Ground-state phase diagram of the 4-state Potts model on the chain

The infinite chain has a site at every integer x, and R is the distance between two sites. Each site has one of 4 colours s, and H = Σ J δ(sᵢ, sⱼ), counting each pair once, with couplings labelled by symmetry class.

class | R² | example | pairs per site
1 | 1 | 0 to 1 | 1
3 | 9 | 0 to 3 | 1
5 | 25 | −4 to 1 | 1

Bound the ground-state energy per site, E₀, for all real J₁, J₃ and J₅.

With spatial averages P = ⟨δ(sᵢ, sⱼ)⟩, the energy per site is E = J₁P₁ + J₃P₃ + J₅P₅. An inequality that holds in every state of a small cluster can be averaged over all the cluster's symmetry images. That makes it a linear constraint on these moments in any configuration, periodic or not. Below, a, b, c, … are the values on a cluster's sites, in order, and brackets give the classes of their pairs.

On the straight row a at 2, b at 1, c at 0, d at −1 [ab, bc, cd in class 1; da in 3], one of a = b, b = c, c = d, d ≠ a must fail. Their failure rates obey 3(1 − P₁) + (P₃) ≥ 1, or L₁ = 2 − 3P₁ + P₃ ≥ 0.
On the straight row a at 0, b at 1, c at 2, d at −3 [ab, bc in 1; da in 3; cd in 5], one of a = b, b = c, c = d, d ≠ a must fail. Their failure rates obey 2(1 − P₁) + (1 − P₅) + (P₃) ≥ 1, or L₂ = 2 − 2P₁ + P₃ − P₅ ≥ 0.
On the straight row a at 2, b at 3, c at 0, d at −3 [ab in 1; bc, cd in 3; da in 5], one of a = b, b = c, c = d, d ≠ a must fail. Their failure rates obey (1 − P₁) + 2(1 − P₃) + (P₅) ≥ 1, or L₃ = 2 − P₁ − 2P₃ + P₅ ≥ 0.
On the straight row a at 1, b at −2, c at 3, d at 0 [da in 1; ab, cd in 3; bc in 5], one of a = b, b = c, c = d, d ≠ a must fail. Their failure rates obey 2(1 − P₃) + (1 − P₅) + (P₁) ≥ 1, or L₄ = 2 + P₁ − 2P₃ − P₅ ≥ 0.
On the straight row −4, 0, 1 [bc in 1; ab in a further class 4, with R² = 16; ac in 5], weights 1, −1, 1 give ⟨Σ N²⟩ = 3 − 2P₁ + 2P₅ − 2P₄ ≥ 1, or 1 − P₁ + P₅ − P₄ ≥ 0. Here N is the total weight of the sites of one colour, and 4 integers with a given sum have the least Σ N² when as equal as possible. On the straight row −3, 0, 2 [bc in a further class 2, with R² = 4; ab in 3; ac in 5], weights 1, −1, 1 give ⟨Σ N²⟩ = 3 − 2P₃ + 2P₅ − 2P₂ ≥ 1, or 1 − P₃ + P₅ − P₂ ≥ 0. On the straight row a at −1, b at 0, c at 1, d at 2, e at 3 [ab, bc, cd, de in 1; ac, bd, ce in 2; ad, be in 3; ae in 4], weights 1, −1, 1, −1, 1 give ⟨Σ N²⟩ = 5 − 8P₁ − 4P₃ + 6P₂ + 2P₄ ≥ 1, or 2 − 4P₁ − 2P₃ + 3P₂ + P₄ ≥ 0. Adding these three with weights 1, 3 and 1 cancels P₂ and P₄ and leaves L₅ = 6 − 5P₁ − 5P₃ + 4P₅ ≥ 0.
On the straight row a at −2, b at −1, c at 0, d at 1, e at 2, f at 3, with [ab] for δ(a, b), add these lines, whose means follow the arrows:
  [ab] + [bc] + [cd] + [de] + [ef] → 5P₁
  2([ad] + [cf]) + [be] → 5P₃
  −3[af] → −3P₅
  [bd] + [ce] − ([ac] + [df]) → 0, in class 2
Over 4⁶ states the least sum is −2, so L₆ = 2 + 5P₁ + 5P₃ − 3P₅ ≥ 0.
On the sites of L₆, add:
  [ab] + [bc] + [cd] + [de] + [ef] → 5P₁
  −[be] − 2([ad] + [cf]) → −5P₃
  −3[af] → −3P₅
  [ac] + [df] − ([bd] + [ce]) → 0, in class 2
Over 4⁶ states the least sum is −5, so L₇ = 5 + 5P₁ − 5P₃ − 3P₅ ≥ 0.
On the sites of L₆, add:
  −([ab] + [bc] + [cd] + [de] + [ef]) → −5P₁
  2([ad] + [cf]) + [be] → 5P₃
  −4[af] → −4P₅
  [bd] + [ce] − ([ac] + [df]) → 0, in class 2
Over 4⁶ states the least sum is −6, so L₈ = 6 − 5P₁ + 5P₃ − 4P₅ ≥ 0.

These, with the obvious P₁ ≥ 0, P₃ ≥ 0, P₅ ≥ 0 and 1 − P₅ ≥ 0, enclose a polytope with 14 vertices. As E is linear, its least value at a vertex bounds E₀ from below.

vertex | k with Lₖ = 0 | P₁ | P₃ | P₅ | E
I | 1, 2, 3, 4, 5 | 1 | 1 | 1 | J₁ + J₃ + J₅
II | – | 0 | 0 | 0 | 0
III | 3, 4, 7 | 0 | 1 | 0 | J₃
IV | 2, 8 | 3/5 | 1/5 | 1 | (3J₁ + J₃ + 5J₅)/5
V | 8 | 2/5 | 0 | 1 | (2J₁ + 5J₅)/5
VI | 4, 7 | 1/5 | 3/5 | 1 | (J₁ + 3J₃ + 5J₅)/5
VII | 6 | 1/5 | 0 | 1 | (J₁ + 5J₅)/5
VIII | 7 | 0 | 2/5 | 1 | (2J₃ + 5J₅)/5
IX | 6 | 0 | 1/5 | 1 | (J₃ + 5J₅)/5
X | 1, 2, 8 | 2/3 | 0 | 2/3 | (2J₁ + 2J₅)/3
XI | 1 | 2/3 | 0 | 0 | 2J₁/3
XII | 1, 5 | 4/5 | 2/5 | 0 | (4J₁ + 2J₃)/5
XIII | 3, 5 | 2/5 | 4/5 | 0 | (2J₁ + 4J₃)/5
XIV | 6 | 0 | 0 | 2/3 | 2J₅/3

Periodic structures realize these:
I: colour 1 everywhere.
II: colour 1 where x ≡ 0 mod 2; otherwise colour 2 (2-site cell).
III: colour 1 where x ≡ 0 mod 3; colour 2 for 2; otherwise colour 3 (3-site cell).
IV: colour 1 where x ≡ 0, 1 mod 5; otherwise colour 2 (5-site cell).
V: colour 1 where x ≡ 0 mod 5; colour 2 for 3, 4; otherwise colour 3 (5-site cell).
VI: colour 1 where x ≡ 0, 2 mod 5; otherwise colour 2 (5-site cell).
VII: colour 1 where x ≡ 0 mod 5; colour 2 for 1; colour 3 for 4; otherwise colour 4 (5-site cell).
VIII: colour 1 where x ≡ 0 mod 5; colour 2 for 2, 4; otherwise colour 3 (5-site cell).
IX: colour 1 where x ≡ 0 mod 5; colour 2 for 1; colour 3 for 3; otherwise colour 4 (5-site cell).
X: colour 1 where x ≡ 0, 1, 2 mod 6; otherwise colour 2 (6-site cell).
XI: colour 1 where x ≡ 0, 1, 2 mod 9; colour 2 for 6, 7, 8; otherwise colour 3 (9-site cell).
XII: colour 1 where x ≡ 0, 1, 2, 3, 4 mod 10; otherwise colour 2 (10-site cell).
XIII: colour 1 where x ≡ 0, 1, 3, 4, 7 mod 10; otherwise colour 2 (10-site cell).
XIV: colour 1 where x ≡ 0, 2, 7 mod 12; colour 2 for 3, 5, 10; colour 3 for 4, 9, 11; otherwise colour 4 (12-site cell).

As all 14 are realized, the bound is always exact. A realized vertex is a ground state wherever no adjacent vertex (in brackets) is lower, for example:
VIII: 3J₃ ≥ 5J₅ (III), J₁ + J₃ ≥ 0 (VI), J₃ ≤ 0 (IX).
IX: J₁ ≥ J₃ (VII), J₃ ≥ 0 (VIII), 3J₃ + 5J₅ ≤ 0 (XIV).
X: J₁ + 3J₃ + J₅ ≥ 0 (I), 3J₃ + 5J₅ ≥ J₁ (IV), 5J₅ ≥ 4J₁ (V), J₅ ≤ 0 (XI).
XI: J₁ ≤ 0 (II), J₅ ≥ 0 (X), J₁ + 3J₃ ≥ 0 (XII).
XII: J₁ + 3J₃ + 5J₅ ≥ 0 (I), J₁ + 3J₃ ≤ 0 (XI), J₃ ≥ J₁ (XIII).
XIII: 3J₁ + J₃ + 5J₅ ≥ 0 (I), J₃ ≥ 2J₁ (III), J₁ ≥ J₃ (XII).
XIV: J₅ ≤ 0 (II), 3J₁ + 5J₅ ≥ 0 (VII), 3J₃ + 5J₅ ≥ 0 (IX).

The last table starts from the box in which each moment has its own range, and admits the Lₖ by cluster size. It counts the region's vertices and those that a structure realizes. The searches whose results were kept took 0.09 s.

inequalities | vertices | realized | relative volume
none | 8 | 3 | 1.54
up to 4 sites | 9 | 5 | 1.03
up to 5 sites | 10 | 7 | 1.01
up to 6 sites | 14 | 14 | 1.00